Gap of a frustration-free condensate with 6 modes

N bosons with annihilators a, b, c, d, e, f have the Hamiltonian H/N, where H = B₁†B₁ + B₂†B₂ + B₃†B₃ + B₄†B₄ + B₅†B₅ + B₆†B₆ and
B₁ = ac − 2b²
B₂ = ad − bc
B₃ = af − be
B₄ = 2bd − c²
B₅ = 2bf − ce
B₆ = cf − de
Bound the least nonzero level Δ as N → ∞.

All bounds are rounded outwards (lower ones down, upper ones up). The percentage width comes from the printed bounds.

H is a sum of positive terms hᵢⱼ, one for each pair of particles. On monomials in the creation operators it acts by differentiation, and is an integer matrix. It conserves n(b) + 2n(c) + 3n(d) − n(e) and n(b) + 2n(c) + 3n(d) + n(f). Two particles: H = [[1,−4], [−2,8]] on ac,b²; H = [[1,−1], [−1,1]] on ad,bc; H = [[1,−1], [−1,1]] on af,be; H = [[4,−4], [−2,2]] on bd,c²; H = [[4,−2], [−2,1]] on bf,ce; H = [[1,−1], [−1,1]] on cf,de; and H = 0 on any other pair. So a pair term has norm 9.

Upper bounds. A condensate φ on which every B vanishes has zero energy. Move one boson to an eigenvector of the weighted sum of ∇B∇Bᵀ/|φ|². That state is an eigenstate of H/N up to an error of order 1/√N, so each nonzero eigenvalue x is at least Δ. A search for condensates with low x gave these examples. By amplitudes a:b:c:d:e:f,
1:0:0:0:0:0 has [[0,0,0,0,0,0], [0,0,0,0,0,0], [0,0,1,0,0,0], [0,0,0,1,0,0], [0,0,0,0,0,0], [0,0,0,0,0,1]], x³(x − 1)³ = 0, so Δ ≤ 1.
0:0:0:1:0:0 has [[1,0,0,0,0,0], [0,4,0,0,0,0], [0,0,0,0,0,0], [0,0,0,0,0,0], [0,0,0,0,1,0], [0,0,0,0,0,0]], x³(x − 1)²(x − 4) = 0, so Δ ≤ 1.
0:0:0:0:1:0 has [[0,0,0,0,0,0], [0,1,0,0,0,0], [0,0,1,0,0,0], [0,0,0,1,0,0], [0,0,0,0,0,0], [0,0,0,0,0,0]], x³(x − 1)³ = 0, so Δ ≤ 1.
0:0:0:0:0:1 has [[1,0,0,0,0,0], [0,4,0,0,0,0], [0,0,1,0,0,0], [0,0,0,0,0,0], [0,0,0,0,0,0], [0,0,0,0,0,0]], x³(x − 1)²(x − 4) = 0, so Δ ≤ 1.
0:0:0:0:3:2 has [[4,−6,0,0,0,0], [−6,25,−12,0,0,0], [0,−12,13,−6,0,0], [0,0,−6,9,0,0], [0,0,0,0,0,0], [0,0,0,0,0,0]]/13, x³(x − 1)(169x² − 494x + 145) = 0, so Δ ≤ (19 − 6√6)/13 ≤ 0.3311.
4:2:2:1:24:12 has [[149,−306,6,4,−24,48], [−306,1224,−612,0,0,0], [6,−612,756,−312,36,−72], [4,0,−312,608,24,−48], [−24,0,36,24,9,−18], [48,0,−72,−48,−18,36]]/745, x³(149x − 153)(111005x² − 300533x + 103428) = 0, so Δ ≤ 0.4047.

Lower bounds. H² sums products of pair terms that coincide (≥ 0), share one particle (T) or are disjoint (R ≥ 0). If T + tR ≥ κH for n particles and some fixed t, averaging over the n-subsets of N particles gives T + tR(n − 3)/(N − 3) ≥ κH(N − 2)/(n − 2). For large N the left side is at most H², so Δ ≥ κ/(n − 2). For n = 3, κ is the least generalized eigenvalue away from the zero mode. On the classes of connected states on which H acts, leaving out repeated spectra:
a²c,ab²: H = [[2,−4], [−4,8]], T = [[2,−4], [−4,8]], κ = 1
a²d,abc,b³: H = [[2,−1,0], [−2,2,−12], [0,−2,24]], T = [[2,−2,12], [−4,19,−204], [4,−34,384]], κ² − 17κ + 15 = 0, κ = (17 − √229)/2
abd,ac²,b²c: H = [[5,−4,−2], [−2,4,−4], [−1,−4,10]], T = [[9,−4,−10], [−2,10,−16], [−5,−16,42]], 6κ² − 35κ + 41 = 0, κ = (35 − √241)/12
abf,ace,b²e: H = [[5,−2,−2], [−2,2,−4], [−1,−2,10]], T = [[9,0,−18], [0,2,−8], [−9,−4,34]], 3κ² − 14κ + 9 = 0, κ = (7 − √22)/3
acd,b²d,bc²: H = [[2,−4,−2], [−2,16,−4], [−1,−4,4]], T = [[3,−28,8], [−14,160,−52], [4,−52,18]], 3κ² − 32κ + 11 = 0, κ = (16 − √223)/3
acf,ade,b²f,bce: H = [[3,−1,−4,−1], [−1,2,0,−1], [−2,0,16,−2], [−1,−1,−4,3]], T = [[6,−2,−36,5], [−2,2,8,−2], [−18,4,160,−26], [5,−2,−52,10]], 4κ³ − 47κ² + 65κ − 23 = 0, κ = 0.6044
ad²,bcd,c³: H = [[2,−1,0], [−2,5,−12], [0,−2,6]], T = [[2,−5,12], [−10,25,−60], [4,−10,24]], κ(κ − 5) = 0, κ = 0
adf,bcf,bde,c²e: H = [[2,−1,−1,0], [−1,6,−1,−4], [−1,−1,6,−4], [0,−2,−2,4]], T = [[2,−5,−5,8], [−5,22,−1,−16], [−5,−1,18,−12], [4,−8,−6,10]], 14κ³ − 91κ² + 124κ + 65 = 0, κ = −0.3997
af²,bef,ce²: H = [[2,−1,0], [−2,5,−4], [0,−2,2]], T = [[2,−5,4], [−10,13,−8], [4,−4,2]], (κ + 1)(κ − 3) = 0, κ = −1
bd²,c²d: H = [[8,−4], [−4,2]], T = [[32,−16], [−16,8]], κ = 4
bdf,c²f,cde: H = [[8,−4,−2], [−2,4,−1], [−2,−2,2]], T = [[32,−20,−6], [−10,10,0], [−6,0,3]], 3κ² − 16κ + 15 = 0, κ = (8 − √19)/3
bf²,cef,de²: H = [[8,−2,0], [−4,2,−2], [0,−1,2]], T = [[32,−10,4], [−20,7,−4], [4,−2,2]], κ² − 5κ + 3 = 0, κ = (5 − √13)/2
That proves nothing.
For n = 4, t = 1, κ is the least generalized eigenvalue away from the zero mode. On the worst classes of connected states on which H acts, leaving out repeated spectra:
acf²,adef,b²f²,bcef,bde²,c²e²: H = [[5,−1,−4,−1,0,0], [−2,3,0,−1,−2,0], [−2,0,24,−2,0,0], [−2,−1,−8,8,−2,−8], [0,−1,0,−1,8,−4], [0,0,0,−2,−2,6]], T + R = [[20,−5,−72,−2,4,8], [−10,8,16,−5,−16,16], [−36,4,448,−52,4,16], [−4,−5,−208,70,−10,−64], [4,−8,8,−5,44,−24], [4,4,16,−16,−12,28]], 159κ⁵ − 5360κ⁴ + 55031κ³ − 217428κ² + 276610κ − 4636 = 0, κ = 0.01699
aef²,be²f,ce³: H = [[2,−2,0], [−2,6,−6], [0,−2,3]], T + R = [[4,−12,12], [−12,28,−24], [4,−8,6]], κ² − 4κ − 4 = 0, κ = 2 − 2√2
af³,bef²,ce²f,de³: H = [[3,−1,0,0], [−3,9,−4,0], [0,−4,3,−3], [0,0,−1,3]], T + R = [[6,−10,4,0], [−30,58,−28,12], [12,−28,16,−12], [0,4,−4,6]], κ(κ − 2)(κ − 7) = 0, κ = 0
That proves nothing.

Lower bounds on Δ as n grows. Knabe's version uses only the n-particle gap ε and the pair term's norm, and the other columns are κ/(n − 2):
n | largest matrix | gap ε of H ≥ | Knabe (ε − 9)/(n − 2) | t = 0 | t = 1 | t = 100 | seconds
3 | 4 | 2 | none | fails (≈ −1.0) | fails (≈ −1.0) | fails (≈ −1.0) | 0.05
4 | 6 | 2.298 | none | fails (≈ −0.41) | fails (≈ −0.41) | fails (≈ −0.41) | 0.08
5 | 9 | 2.708 | none | fails (≈ −0.15) | fails (≈ −0.15) | fails (≈ −0.15) | 0.1
7 | 18 | 3.217 | none | 0.0470 | 0.0470 | 0.0470 | 0.7
10 | 40 | 4.192 | none | 0.156 | 0.156 | 0.156 | 2

So 0.156 ≤ Δ ≤ 0.3311, a width of 53% of the upper bound. A worst state (uncertified) at n = 10, t = 100 has mean composition 6:≈0:2:2:61:29%, against 0:0:0:0:69:31% for the best condensate above.